Casimir inequalities for a spin-(½, 1, 1, ½) Heisenberg strip with four sites and one square per cell

Each cell n ∈ ℤ has spins aₙ, bₙ, cₙ and dₙ of lengths ½, 1, 1 and ½ (ħ = 1), and

H = Σₙ [aₙ·bₙ + aₙ·cₙ + aₙ·aₙ₊₁ + bₙ·dₙ + cₙ·dₙ].

Bound the ground-state energy per cell, e, in exact rationals by adding angular momenta.

Bounds and percentage ranges are rounded outwards (lower ends down, upper ends up). The gap and percentages come from the printed bounds.

Averaged over n, let x = ⟨aₙ·bₙ + aₙ·cₙ⟩/2, y = ⟨aₙ·aₙ₊₁⟩ and z = ⟨bₙ·dₙ + cₙ·dₙ⟩/2, so that e = 2x + y + 2z. A block here is two groups of spins, with one coupling inside each and one between them. The pairs in a group of total length A add up to [A(A + 1) − Σs(s + 1)]/2, and groups of lengths A ≥ B have a scalar product in [−B(A + 1), AB]. A block's lowest level, averaged over its images under the lattice's symmetries, is a linear inequality on the means, and a linear program combines these.

Single bonds give x ≥ −1, y ≥ −3/4 and z ≥ −1, so e ≥ −2 − 3/4 − 2 = −19/4 = −4.75.

Blocks of three spins:
- a₁·(b₁ + c₁) ≥ −½×(2 + 1), so x ≥ −3/4 (the last optimum had −1).
- a₁·(b₁ + a₂) ≥ −½×(3/2 + 1), so x + y ≥ −5/4 (was −7/4).
- d₁·(b₁ + c₁) ≥ −½×(2 + 1), so z ≥ −3/4 (was −1).
Then e = x + (x + y) + 2z ≥ −3/4 − 5/4 − 3/2 = −7/2 = −3.5. An optimal point is x = −3/4, y = −1/2, z = −3/4.

Blocks of four spins:
- a₁·(b₁ + c₁ + a₂) ≥ −½×(5/2 + 1), so 2x + y ≥ −7/4 (was −2).
Then e = (2x + y) + 2z ≥ −7/4 − 3/2 = −13/4 = −3.25. An optimal point is x = −2/3, y = −5/12, z = −3/4. Such blocks of five or six gain nothing in x, y and z alone.

All two-group blocks of up to six among nine consecutive spins (ordered a₁, b₁, c₁, d₁, a₂, …), with 18 unknowns, stay at −13/4.

From above, take products of blocks in which two groups at full length are coupled to their least total spin. The projection theorem gives the moments, and a bond between blocks has their product. Periods of 1 and 2 cells were searched.
- Single spins, repeated every two cells: point a₁, d₁, b₂, c₂ up and b₁, c₁, a₂, d₂ down. Then x = −1/2, y = −1/4 and z = −1/2, so e ≤ −9/4 = −2.25.
- Pairs: nothing lower was found.
- Up to five spins, repeated every two cells: couple b₁ + c₁ (spin 2) with a₁ + d₁ (spin 1) to total spin 1, pointing up, so that, for example, ⟨a₁·b₁⟩ = −3/4, ⟨bᶻ₁⟩ = 3/4 and ⟨aᶻ₁⟩ = −1/4; likewise b₂ + c₂ with a₂ + d₂, pointing down. Then x = −3/4, y = −1/16 and z = −3/4, so e ≤ −49/16 = −3.0625.

Numerically, weighted clusters of 10 spins certify e ≥ −3.179 (0.4 s for the best cluster tried), and a matrix-product state of bond dimension 32 certifies e ≤ −3.144 (1 s). The gap between the rational bounds −13/4 and −49/16 is 0.188, about 6.0% of |e| ≈ 3.144. By the numerical bounds, the rational lower bound's own error is 37 to 57% of that gap.

The matrix-product state has x = −0.7224, y = −0.2007 and z = −0.7495 (uncertified). Its excess over −13/4, which includes its own error, is the sum of each inequality's slack times its multiplier:

inequality | slack | multiplier | product
2x + y ≥ −7/4 | 0.1045 | 1 | 0.1045
z ≥ −3/4 | 0.0005 | 2 | 0.0010

These products, from the rounded means, add up to 0.1055.